From D towards DQG, one inequality at a time: singlet BeO, (6e, 7o)

The bond length is set to 1.34 Å. H is the Coulomb Hamiltonian of 6 electrons in the 7 natural orbitals of a ¹A₁ CASSCF/cc-pVTZ solution, with 3 inner orbitals (3 a₁) kept full. This finite model is defined by its integrals in double precision, and its lower bounds say nothing about the continuum.

Orbitals (C2v labels; main atomic weights; outer means beyond the valence shells):
1 (a₁): σ; O 2p 82%, Be 2s 11%
2 (b₁), 3 (b₂): π; O 2p 86%, Be 2p 13%
4 (b₁), 5 (b₂): π*; Be 2p 70%, O 2p 12%, non-valence 18%
6 (a₁): σ*; Be 2s 51%, O 2p 9%, non-valence 31%
7 (a₁): outer O dσ

The determinant Φ with occupations |2220000⟩ lies at −89.4373 hartree. E is H's lowest singlet eigenvalue, in millihartree (mEh) from there, and −E will be called the correlation energy. Starting from the D lower bound, how much does each short violated inequality of type Q or G buy?

Energy bounds are rounded outwards (lower ones down, upper ones up). The gaps and percentages that follow come from the printed numbers.

⟨H⟩ is linear in the one- and two-electron density matrices (the moments), so its minimum under conditions that every state obeys is a lower bound, here certified in interval arithmetic. The minimizing moments are called the optimum. With annihilators a, occupations n = a†a and their total N, ⟨B†B⟩ ≥ 0 for any linear combination B of monomials aa (D), a†a† (Q) or a†a (G). The moments are spin-invariant, and obey the sum rules ⟨X(N − 6)⟩ = ⟨XS_z⟩ = 0 for X = 1 or a†a.

Full CI (142 ¹A₁ functions) gives a state Ψ with the leading weights |2220000⟩ 0.936, |2111100⟩ 0.014, |1121010⟩ 0.0098, |1210110⟩ 0.0098, |2022000⟩ 0.0097, |2200200⟩ 0.0097 and occupations 1.964, 1.952, 1.952, 0.048, 0.048, 0.035, 0.002. Ψ proves E ≤ −132.57 and is numerically exact, so a lower bound's gap to that is its own slack. D gives E ≥ −1114.8, a gap of 741% of the correlation energy, and DQG gives E ≥ −138.04 (4.1%, in 0.06 s). Each step below finds a few monomials that expose a violation in the last optimum, imposes the condition on all their combinations (a small block of its matrix), and minimizes again. Progress is given as a share of the way from D to DQG. Moments are uncertified, and those of the D optimum include the occupations 2.621, 1.315, 1.315, 0.182, 0.182, 0.367, 0.017.

Step 1. The optimum violates G on orbitals 1 [σ] and 3 [π]. Take B₁ = a†₃↓a₁↓ and B₂ = a†₁↑a₃↑.
rounded mean of | Ψ | D
B₁†B₁ = n₁↓(1−n₃↓) = n₁↓ − n₁↓n₃↓ | 0.022 | 0.006
B₂†B₂ = (1−n₁↑)n₃↑ = n₃↑ − n₁↑n₃↑ | 0.016 | −0.647
B₁†B₂ = a†₁↓a₃↓a†₁↑a₃↑ = a†₁↑a†₁↓a₃↓a₃↑ | 0.003 | −1.846
The last column's −0.647 for B₂ is already impossible, and the cross term makes it worse. For B = B₁ + B₂, ⟨B†B⟩ = 0.006 − 0.647 − 2×1.846 = −4.333, against 0.044 in Ψ. Then E ≥ −1089.4, up by 25.4, and 2.6% of the way.

Step 2. The optimum violates G on orbitals 1 [σ] and 2 [π]. Take B₁ = a†₁↑a₂↓ and B₂ = a†₂↑a₁↓.
rounded mean of | Ψ | after step 1
B₁†B₁ = (1−n₁↑)n₂↓ = n₂↓ − n₁↑n₂↓ | 0.013 | 0.012
B₂†B₂ = n₁↓(1−n₂↑) = n₁↓ − n₁↓n₂↑ | 0.019 | 0.007
B₁†B₂ = a†₂↓a₁↑a†₂↑a₁↓ = −a†₂↑a†₂↓a₁↓a₁↑ | −0.003 | 2.609
In the last column the cross term's size exceeds the Cauchy–Schwarz limit √(0.012×0.007) = 0.009. For B = B₁ − B₂, ⟨B†B⟩ = 0.012 + 0.007 − 2×2.609 = −5.199, against 0.038 in Ψ. Then E ≥ −940.1, up by 149.3, and 18% of the way.

Step 3. The optimum violates G on orbital 2 [π]. For B = a†₂↑a₂↓, B†B = (1−n₂↑)n₂↓ = n₂↓ − n₂↑n₂↓ has the mean 0.012 in Ψ, but −1.267 in that optimum. Then E ≥ −898.7, up by 41.4, and 22% of the way.

Step 4. The optimum violates G on orbital 1 [σ]. For B = a†₁↑a₁↓, B†B = (1−n₁↑)n₁↓ = n₁↓ − n₁↑n₁↓ has the mean 0.011 in Ψ, but −1.001 in that optimum. Then E ≥ −867.0, up by 31.7, and 25% of the way.

Step 5. The optimum violates G on orbitals 2, 3 [π]. For B = a†₂↑a₃↓, B†B = (1−n₂↑)n₃↓ = n₃↓ − n₂↑n₃↓ has the mean 0.018 in Ψ, but −0.299 in that optimum. Then E ≥ −845.4, up by 21.6, and 28% of the way.

Step 6. The optimum violates G on orbitals 2, 3 [π]. Take B₁ = a†₃↑a₂↓ and B₂ = a†₂↑a₃↓.
rounded mean of | Ψ | after step 5
B₁†B₁ = n₂↓(1−n₃↑) = n₂↓ − n₂↓n₃↑ | 0.018 | 0.023
B₂†B₂ = (1−n₂↑)n₃↓ = n₃↓ − n₂↑n₃↓ | 0.018 | 0.000
B₁†B₂ = a†₂↓a₃↑a†₂↑a₃↓ = −a†₂↑a†₂↓a₃↓a₃↑ | −0.003 | 0.839
In the last column B₂ has a mean square of about zero, which by Cauchy–Schwarz leaves no room for such a cross term. For B = B₁ − B₂, ⟨B†B⟩ = 0.023 + 0.000 − 2×0.839 = −1.655, against 0.042 in Ψ. Then E ≥ −829.4, up by 16.0, and 29% of the way.

Step 7. The optimum violates G on orbitals 1 [σ] and 3 [π]. For B = a†₁↑a₃↓, B†B = (1−n₁↑)n₃↓ = n₃↓ − n₁↑n₃↓ has the mean 0.013 in Ψ, but −0.844 in that optimum. Then E ≥ −819.4, up by 10.0, and 30% of the way.

Step 8. The optimum violates G on orbitals 1 [σ] and 6 [σ*]. Take B₁ = a†₁↑a₆↓ and B₂ = a†₁↑a₁↓.
rounded mean of | Ψ | after step 7
B₁†B₁ = (1−n₁↑)n₆↓ = n₆↓ − n₁↑n₆↓ | 0.007 | 0.123
B₂†B₂ = (1−n₁↑)n₁↓ = n₁↓ − n₁↑n₁↓ | 0.011 | 0.000
B₁†B₂ = (1 − n₁↑)a†₆↓a₁↓ | 0.001 | 0.131
In the last column B₂ has a mean square of about zero, which by Cauchy–Schwarz leaves no room for such a cross term. For B = B₁ − B₂, ⟨B†B⟩ = 0.123 + 0.000 − 2×0.131 = −0.139, against 0.016 in Ψ. Then E ≥ −816.1, up by 3.3, and 31% of the way.

Step 9. The optimum violates G on orbitals 1 [σ], 2 [π], 4 [π*] and 6 [σ*]. Take B₁ = a†₄↑a₂↑, B₂ = a†₂↓a₄↓ and B₃ = a†₁↑a₆↑.
rounded mean of | Ψ | after step 8
B₁†B₁ = n₂↑(1−n₄↑) = n₂↑ − n₂↑n₄↑ | 0.975 | 0.863
B₂†B₂ = (1−n₂↓)n₄↓ = n₄↓ − n₂↓n₄↓ | 0.023 | 0.153
B₃†B₃ = (1−n₁↑)n₆↑ = n₆↑ − n₁↑n₆↑ | 0.015 | 0.128
B₁†B₂ = a†₂↑a₄↑a†₂↓a₄↓ = a†₂↑a†₂↓a₄↓a₄↑ | −0.101 | −0.349
B₁†B₃ = a†₂↑a₄↑a†₁↑a₆↑ = −a†₁↑a†₂↑a₆↑a₄↑ | 0.036 | 0.350
B₂†B₃ = a†₄↓a₂↓a†₁↑a₆↑ = −a†₁↑a†₄↓a₆↑a₂↓ | −0.011 | 0.030
For B = B₁ + B₂ − B₃, the last column gives ⟨B†B⟩ = 0.863 + 0.153 + 0.128 − 2×0.349 − 2×0.350 − 2×0.030 = −0.314, against 0.761 in Ψ. Then E ≥ −794.8, up by 21.3, and 33% of the way.

Step 10. The optimum violates G on orbitals 1 [σ], 2, 3 [π], 4, 5 [π*] and 6 [σ*]. Take B₁ = a†₅↑a₃↑, B₂ = a†₁↑a₆↑ and B₃ = a†₂↓a₄↓.
rounded mean of | Ψ | after step 9
B₁†B₁ = n₃↑(1−n₅↑) = n₃↑ − n₃↑n₅↑ | 0.975 | 0.860
B₂†B₂ = (1−n₁↑)n₆↑ = n₆↑ − n₁↑n₆↑ | 0.015 | 0.129
B₃†B₃ = (1−n₂↓)n₄↓ = n₄↓ − n₂↓n₄↓ | 0.023 | 0.123
B₁†B₂ = a†₃↑a₅↑a†₁↑a₆↑ = −a†₁↑a†₃↑a₆↑a₅↑ | −0.036 | −0.391
B₁†B₃ = a†₃↑a₅↑a†₂↓a₄↓ = a†₂↓a†₃↑a₅↑a₄↓ | 0.069 | 0.378
B₂†B₃ = a†₆↑a₁↑a†₂↓a₄↓ = −a†₂↓a†₆↑a₄↓a₁↑ | −0.011 | −0.001
For B = B₁ + B₂ − B₃, the last column gives ⟨B†B⟩ = 0.860 + 0.129 + 0.123 − 2×0.391 − 2×0.378 + 2×0.001 = −0.424, against 0.825 in Ψ. Then E ≥ −746.1, up by 48.7, and 38% of the way.

Some later steps, taken in the same way:
step | type | the block's lowest eigenvalue | E ≥ | of the way | gap over −E
15 | G | −0.12 | −719.0 | 41% | 442%
20 | G | −0.080 | −635.6 | 49% | 379%
30 | G | −0.044 | −584.1 | 54% | 341%
40 | G | −0.032 | −554.9 | 57% | 319%

At step 10, withdrawing the block of step 1, 2, 3, 4, 5, 6, 7, 8, 9 or 10 would cost 72.2, 104.2, 2.8, under 0.1, under 0.1, 23.5, 15.2, 2.8, 44.9 or 48.7 mEh. After step 40, the whole matrices still have an eigenvalue of −0.076 in Q and −0.78 in G.